Three strictly correlated electrons in a dot of 15 squares

In the continuous plane, the density ρ is constant on unit squares, listed with their lowest corners: A (1,0) 0.1, B (0,1) 0.1, C (1,1) 0.2, D (2,1) 0.2, E (0,2) 0.1, F (1,2) 0.2, G (2,2) 0.4, H (1,3) 0.2, J (2,3) 0.2, K (3,3) 0.2, L (4,3) 0.1, M (1,4) 0.2, P (2,4) 0.2, Q (1,5) 0.4, R (2,5) 0.2. Pairs at distance d repel with w = 1/d. V is the least mean repulsion of any plan, a joint distribution of the 3 positions with density ρ.

Bounds on V are rounded outwards (lower ones down, upper ones up). Gaps come from the printed numbers.

With ∫rρ = (6.2, 10.1) and ∫r²ρ = 55.800, the mean d² of a pair is at most (55.800 − 140.45/3) ≈ 8.983, which would need a fixed centre of mass. As w is falling and convex in d², V ≥ 1.000.

A plan on cell centres becomes a continuous one, with the same distances, when all particles slide together across their cells. This one gives V ≤ 1.178:
probability | cells | d² | repulsion, rounded
0.1 | AGM | 5, 16, 5 | 0.447 + 0.250 + 0.447 = 1.144
0.1 | BGP | 5, 13, 4 | 0.447 + 0.277 + 0.500 = 1.224
0.2 | CJQ | 5, 16, 5 | 0.447 + 0.250 + 0.447 = 1.144
0.2 | DHR | 5, 16, 5 | 0.447 + 0.250 + 0.447 = 1.144
0.1 | EGP | 4, 8, 4 | 0.500 + 0.354 + 0.500 = 1.354
0.2 | FKQ | 5, 9, 8 | 0.447 + 0.333 + 0.354 = 1.134
0.1 | GLM | 5, 5, 10 | 0.447 + 0.447 + 0.316 = 1.210

For a lower bound, take any plan and round each coordinate up or down at random, independently and without bias, to a mesh of spacing h. That adds a variance of h²/6 on average, so if w″ ≤ κ the repulsion rises by at most κh²/6 for each pair and axis, or κh² in all. Lowering 1/d to (3c² − d²)/(2c³) for d < c makes κ = 2/c³. Whatever the plan, each cell's weight goes equally to its corners, giving node occupations m. So for any potential u on the nodes, the rounded plan costs at least the mesh bound, Σmu + min(repulsion − Σu), minimized over all their configurations. For h = 1 and c = 2.7, with an optimal u rounded:
y = 0, x = 1, 2: m = 0.025, 0.025; u = 0, 0.015
y = 1, x = 0, 1, 2, 3: m = 0.025, 0.1, 0.125, 0.05; u = 0.054, 0.145, 0.177, 0.147
y = 2, x = 0, 1, 2, 3: m = 0.05, 0.15, 0.25, 0.15; u = 0.146, 0.297, 0.359, 0.306
y = 3, x = 0, 1, 2, 3, 4, 5: m = 0.025, 0.125, 0.25, 0.2, 0.075, 0.025; u = 0.204, 0.393, 0.465, 0.401, 0.214, 0.064
y = 4, x = 1, 2, 3, 4, 5: m = 0.1, 0.2, 0.15, 0.075, 0.025; u = 0.391, 0.461, 0.399, 0.216, 0.066
y = 5, x = 1, 2, 3: m = 0.15, 0.25, 0.1; u = 0.292, 0.356, 0.298
y = 6, x = 1, 2, 3: m = 0.1, 0.15, 0.05; u = 0.139, 0.17, 0.139
Rounded down, Σmu is 0.9194 and the minimum is 0.1178, with particles at (3, 2), (1, 3) and (3, 6).

Finer meshes, with upper bounds from sliding plans across cells of side h (the best of which stands for V in gap/V), give
h | nodes | c | mesh bound | κh², rounded up | V ≥ | V ≤ | gap/V | time
1 | 27 | 2.7 | 1.037 | 0.102 | 0.935 | 1.178 | 21% | 0.02 s
1/2 | 83 | 2.4 | 1.090 | 0.037 | 1.053 | 1.146 | 8.2% | 0.1 s
1/3 | 169 | 2.3 | 1.104 | 0.019 | 1.085 | 1.137 | 4.6% | 0.6 s
1/4 | 285 | 2.2 | 1.114 | 0.012 | 1.102 | 1.135 | 2.9% | 4 s

Averages over the finest plan (uncertified):
one electron in | the others' centre | nearest neighbour
A, around (1.5, 0.5) | (2.2, 4.1) | 2.6
B, around (0.5, 1.5) | (2.3, 3.7) | 2.5
C, around (1.5, 1.5) | (2.2, 4.3) | 2.4
D, around (2.5, 1.5) | (2.0, 4.3) | 2.3
E, around (0.5, 2.5) | (2.5, 3.5) | 2.3
F, around (1.5, 2.5) | (2.5, 4.1) | 2.2
G, around (2.5, 2.5) | (1.8, 3.6) | 2.2
H, around (1.5, 3.5) | (2.6, 3.5) | 2.1
J, around (2.5, 3.5) | (1.6, 3.6) | 2.3
K, around (3.5, 3.5) | (1.5, 3.6) | 2.3
L, around (4.5, 3.5) | (1.7, 3.4) | 2.7
M, around (1.5, 4.5) | (2.6, 2.6) | 2.3
P, around (2.5, 4.5) | (1.7, 2.4) | 2.2
Q, around (1.5, 5.5) | (2.2, 2.6) | 2.5
R, around (2.5, 5.5) | (2.0, 2.4) | 2.4